Electrons at fillings 1/6, 1/3 and 1/2 of the n = 2 Landau level, with Yukawa repulsion

Spin-polarized electrons on the infinite plane are confined to the n = 2 Landau level, with ν particles per flux quantum. Lengths are in magnetic lengths ℓ, and energies in e²/ℓ. The pair potential is v(r) = exp(−r)/r, with transform v̂(k) = 2π/√(k² + 1). The level's form factor is F = 1 − x + (1/8)x², with x = k². We bound ε, the least interaction energy per particle less the uniform mean field, in this projected model.

Bounds are rounded outwards: lower ones and their terms down, and upper ones (the trial states' energies) up. Gaps and percentages come from the printed numbers.

The guiding centres Rⱼ have a structure factor s = ⟨|Σⱼ exp(ik·Rⱼ)|²⟩/N ≥ 0, averaged over angles and without the mean density's peak. Write x = k² and [f] = ∫s f exp(−x/2) dx. A particle has on average aₘ = 2ν − 2(−1)ᵐ + [Lₘ] ≥ 0 partners of relative angular momentum m, with Laguerre's Lₘ(x). The statistics make aₘ = 0 for even m. With U = (1 − x + (1/8)x²)² v̂/(4π), ε = ε₀ + [U]/2, where ε₀ = −½∫U exp(−x/2) dx = −0.20536, rounded down. Since s ≥ 0, any W ≤ U has [W] ≤ [U]. A certificate is a W whose moment the constraints bound from below. Interval arithmetic proves each inequality for all x > 0.

Those are the pair constraints. For three-fermion operators O, ⟨O†O + OO†⟩ ≥ 0 gives matrix conditions on the same unknowns. T2 is for a pair with odd m and a hole with angular momentum j about it, up to some m + j. Its diagonal is aₘ/4 + [ψ] ≥ 1, where ψ = 2(i!/(i + l)!) xˡ Lᵢ⁽ˡ⁾(x)² exp(−x/2), i = min(m, j) and l = |m − j|. T1 is for three particles, up to some total angular momentum, and starts with 3a₁ + a₃ ≥ 16 − 16/(3ν).

ν = 1/6.
W = 0.078L₀ + 0.043L₂ + 0.017L₃ + 0.062L₄ + 0.012L₅ = 0.212 − 0.445x + 0.586x²/2 − 0.385x³/6 + 0.122x⁴/24 − 0.012x⁵/120 ≤ U

x | 0.5 | 1.3 | 2 | 5.2 | 7 | 13.2
U | 0.1152 | 0.0026 | 0.0722 | 0.1350 | 0.0028 | 12.18
W | 0.0550 | 0.0018 | 0.0588 | 0.1349 | −0.0308 | 12.06

So [W] = 0.308 − 0.424ν + 0.017a₃ + 0.012a₅, and ε ≥ −0.20536 + 0.11866 = −0.08670.

ν = 1/3. Use T2 for m = 1 and j = 1, with ψ = 2(1 − x)² exp(−x/2). The optimum with pair constraints alone violates it, with a₁/4 + [ψ] = 0.917.
W = 0.0511L₀ + 0.012125L₁ + 0.0316L₂ + 0.0521L₄ + 0.0067L₅ + 0.0485ψ = 0.153625 − 0.317225x + 0.4112x²/2 − 0.2754x³/6 + 0.0856x⁴/24 − 0.0067x⁵/120 + 0.0485ψ ≤ U

x | 0.5 | 1 | 1.4 | 2 | 4 | 5.9 | 10 | 14.4
U | 0.1152 | 0.0055 | 0.0078 | 0.0722 | 0.2236 | 0.0573 | 1.847 | 19.97
W | 0.0598 | −0.0004 | 0.0076 | 0.0653 | 0.2108 | 0.0566 | 1.778 | 19.96

So [W] = 0.28045 − 0.30725ν + 0.0067a₅ + 0.0485(a₁/4 + [ψ] − 1), and ε ≥ −0.20536 + 0.08901 = −0.11635.

ν = 1/2. Use T2 for m = 1 and j = 1, with ψ = 2(1 − x)² exp(−x/2). The optimum with pair constraints alone violates it, with a₁/4 + [ψ] = 0.822.
W = 0.0507L₀ + 0.011675L₁ + 0.0313L₂ + 0.0516L₄ + 0.006L₅ + 0.0467ψ = 0.151275 − 0.310675x + 0.4009x²/2 − 0.2664x³/6 + 0.0816x⁴/24 − 0.006x⁵/120 + 0.0467ψ ≤ U

x | 0.5 | 1.3 | 2 | 4 | 6 | 10 | 15.8
U | 0.1152 | 0.0026 | 0.0722 | 0.2236 | 0.0472 | 1.847 | 32.83
W | 0.0589 | 0.0025 | 0.0637 | 0.2071 | 0.0469 | 1.741 | 32.82

So [W] = 0.27855 − 0.30255ν + 0.006a₅ + 0.0467(a₁/4 + [ψ] − 1), and ε ≥ −0.20536 + 0.06363 = −0.14173.

Upper bounds come from Hartree–Fock states. Uniform occupation gives νε₀, and each density wave adds its direct energy less its exchange. Laughlin's 1/p state has aₘ = 0 for m < p, so its energy is at most the largest that the constraints then allow. One crystal with nearly the same aₘ as another is left out.

State | ν = 1/6 | ν = 1/3 | ν = 1/2
uniform occupation | −0.0342 | −0.0684 | −0.1026
stripes | −0.0606 (period 5.9) | −0.0968 (period 6.1) | −0.1263 (period 6.2)
triangular Wigner crystal | −0.0691 | −0.0814 | −0.1114
triangular crystal of 2-particle bubbles | −0.0569 | −0.1000 | −0.1182
Laughlin fluid | −0.0153 (1/5 with quasiholes) | −0.0544 (1/3) | –
triangular crystal of 3-particle bubbles | – | −0.0972 | −0.1242
triangular crystal of 4-particle bubbles | – | −0.0853 | −0.1233
domains of Laughlin's 1/3 and 2/3 | – | – | −0.0770

Optimized lower bounds follow, first from the pair constraints up to a given m, and last with one group of them left out.

Constraints | ν = 1/6 | ν = 1/3 | ν = 1/2 | Time
s ≥ 0 alone | −0.2054 | −0.2054 | −0.2054 | –
m ≤ 1 | −0.2054 | −0.2054 | −0.2054 | 0.08 s
m ≤ 3 | −0.2054 | −0.2054 | −0.2054 | 0.09 s
m ≤ 5 | −0.0854 | −0.1193 | −0.1458 | 0.05 s
m ≤ 7 | −0.0778 | −0.1172 | −0.1453 | 0.05 s
m ≤ 11 | −0.0769 | −0.1167 | −0.1451 | 0.08 s
m ≤ 15 | −0.0768 | −0.1165 | −0.1450 | 0.1 s
m ≤ 19 | −0.0767 | −0.1165 | −0.1450 | 0.1 s
pairs and T1 to 15 | −0.0767 | −0.1165 | −0.1364 | 0.2 s
pairs and T2 to 4 | −0.0767 | −0.1149 | −0.1414 | 0.1 s
pairs and T2 to 10 | −0.0766 | −0.1127 | −0.1370 | 0.3 s
pairs and T1 to 15 and T2 to 16 | −0.0763 | −0.1111 | −0.1344 | 1.2 s
m ≤ 19 without the statistics' zeros | −0.0768 | −0.1171 | −0.1456 | –
m ≤ 19 without aₘ ≥ 0 | −0.1052 | −0.1252 | −0.1453 | –

With gaps relative to the best trial state's gain over uniform occupation:
At ν = 1/6, −0.0763 ≤ ε ≤ −0.0691 (21%); T1 and T2 close 5.3% of the gap that pairs leave.
At ν = 1/3, −0.1111 ≤ ε ≤ −0.1000 (35%); T1 and T2 close 33% of the gap that pairs leave.
At ν = 1/2, −0.1344 ≤ ε ≤ −0.1263 (34%); T1 and T2 close 57% of the gap that pairs leave.

The first amplitudes at the relaxations' optima are uncertified, and 0 means under 0.0005.

m | 1 | 3 | 5 | 7
pseudopotential Vₘ | 0.0492 | 0.0490 | 0.0319 | 0.00956
ν = 1/6: aₘ with pair constraints | 0 | 0 | 0 | 0
with T1 and T2 | 0 | 0 | 0 | 0
in the best trial state | 0.003 | 0.05 | 0.28 | 0.81
ν = 1/3: aₘ with pair constraints | 1.19 | 0 | 0 | 2.07
with T1 and T2 | 1.20 | 0.23 | 0.03 | 2.96
in the best trial state | 1.04 | 0.37 | 1.08 | 1.63
ν = 1/2: aₘ with pair constraints | 2.11 | 0.88 | 0 | 5.42
with T1 and T2 | 1.85 | 1.31 | 0.91 | 3.10
in the best trial state | 1.96 | 1.29 | 1.61 | 1.96